Lower bounds from smaller clusters, for an exciton on a neutral donor with hole mass 1.5 and electron mass 1 in a plane

Four point charges move in a continuous plane, with H = Σ pᵢ²/2mᵢ + Σᵢ<ⱼ qᵢqⱼ/rᵢⱼ and ħ = 1. Particles 1 to 4 have charges +1, +1, −1, −1 and masses ∞, 1.5, 1, 1. E is the bottom of the spectrum, with identical particles symmetric in space. Labels such as 13 name groups of particles. Bound E by splitting H.

Bounds are rounded outwards (lower ones down, upper ones up). Gaps, and percentages of them, come from the printed numbers.

If H is split into pieces, E is at least the sum of their ground energies. An attraction −g/r with kinetic energy νk²/2, where the momentum k is conjugate to the separation, has the ground energy −2g²/ν. An isolated pair has ν = 1/mᵢ + 1/mⱼ:
attracting pairs | g | ν | energy alone
13, 14 | 1 | 1 | −2
23, 24 | 1 | 5/3 | −1.2

Drop the repulsions (12, 34) and divide each particle's kinetic energy equally among its attractions. Rounded down, the pairs get ν₁₃ = ν₁₄ = 0.5; ν₂₃ = ν₂₄ = 5/6, so E ≥ −2[2 × 1/0.5 + 2 × 1/(5/6)] = −12.800. Better, particle 2 gives 0.5 to 23 and 0.5 to 24; 3 gives 0.67 to 13 and 0.33 to 23; 4 gives 0.67 to 14 and 0.33 to 24. Then ν₁₃ = ν₁₄ = 0.67; ν₂₃ = ν₂₄ = 0.6633, and E ≥ −2[2 × 1/0.67 + 2 × 1/0.6633] ≥ −12.001.

Any combination Σcₙpₙ with cⱼ − cᵢ = 1 (and c₁ = 0) is conjugate to the separation of i and j. A semidefinite program picks
k₁₃ = 0.234p₂ + p₃ + 0.062p₄, ν₁₃ = 0.773
k₁₄ = 0.234p₂ + 0.062p₃ + p₄, ν₁₄ = 0.773
k₂₃ = −0.54p₂ + 0.46p₃ − 0.104p₄, ν₂₃ = 0.997
k₂₄ = −0.54p₂ − 0.104p₃ + 0.46p₄, ν₂₄ = 0.997
To three decimals, Σνk² is 0.666p₂² + 0.998p₃² + 0.998p₄² + 0.001p₂·p₃ + 0.001p₂·p₄ + 0.001p₃·p₄, and twice the kinetic energy is 0.667p₂² + p₃² + p₄². Unrounded, the latter minus the former is positive semidefinite. So E ≥ −2[2 × 1/0.773 + 2 × 1/0.997] ≥ −9.187.

A triple can also keep part of a repulsion. Each takes a positive part of the kinetic form, which fixes its three ν (rounded here, with their shares of the isolated values; the rest of each is spent in triples that lack that pair). Its energy is at least inf (hφ)/φ for its Hamiltonian h and any φ > 0 (Barta). Here log φ is a polynomial of 255 terms in compactified distances, and Bernstein expansions verify the infimum. With optimized shares:
134: potential −0.57/r₁₃ − 0.57/r₁₄ + 0.69/r₃₄, with ν₁₃ = 0.4590 (46%), ν₁₄ = 0.4590 (46%), ν₃₄ = 0.6136 (31%). Its pair 13 alone would have −1.416, and the triple is above −1.4464.
234: potential −0.28/r₂₃ − 0.28/r₂₄ + 0.31/r₃₄, with ν₂₃ = 0.3724 (22%), ν₂₄ = 0.3724 (22%), ν₃₄ = 0.0496 (2.5%). Its pair 23 alone would have −0.4211, and the triple is above −0.4919.
123 (and likewise 124): potential −0.43/r₁₃ − 0.72/r₂₃ + 0.5/r₁₂, with ν₁₃ = 0.5038 (50%), ν₂₃ = 1.0221 (61%), ν₁₂ = 0.1497 (22%). Its pair 23 alone would have −1.014, and the triple is above −1.1907.
So E ≥ −1.4464 − 0.4919 − 2 × 1.1907 ≥ −4.320.

From above, 200 correlated Gaussians give E ≤ −3.597, in ball arithmetic. Relative to that energy:
pieces | E ≥ | gap | seconds
pairs, equal shares | −12.800 | 256% | –
pairs, tuned shares | −12.001 | 234% | –
pairs, mixed momenta | −9.187 | 155% | 0.02
triples | −4.320 | 20% | 140
Thus −4.320 ≤ E ≤ −3.597, from the row for triples. Triples close 87% of the gap that pairs leave.

The rest is uncertified. The triples' own trial energies add up to −4.248, so up to about 10% of their gap comes from bounding them, and the rest from the splitting. With the repulsions dropped, the best triples would give about −8.67. In the Gaussian state the repulsion is 1.45 (12) and 1.49 (34), or 53% of the pairs' gap of 5.590. Each triple's mean in that state exceeds its bound. The last column is the loss, relative to |E|, of the best splitting without that triple and its copies.
triple | mean | excess, over all copies | loss without it
134 | −1.2228 | 0.2236 | 17%
234 | −0.2983 | 0.1936 | 7.7%
123 (×2) | −1.0380 | 0.3054 | 60%

The relaxations' optimal ⟨1/r⟩, beside the Gaussian state's:
pairs | coupling | pairs' optimum | triples' optimum | Gaussians
12 | +1 | dropped | 1.3 | 1.45
13, 14 | −1 | 5.17 | 3.1 | 3.05
23, 24 | −1 | 4.01 | 2.3 | 2.02
34 | +1 | dropped | 1.0 | 1.49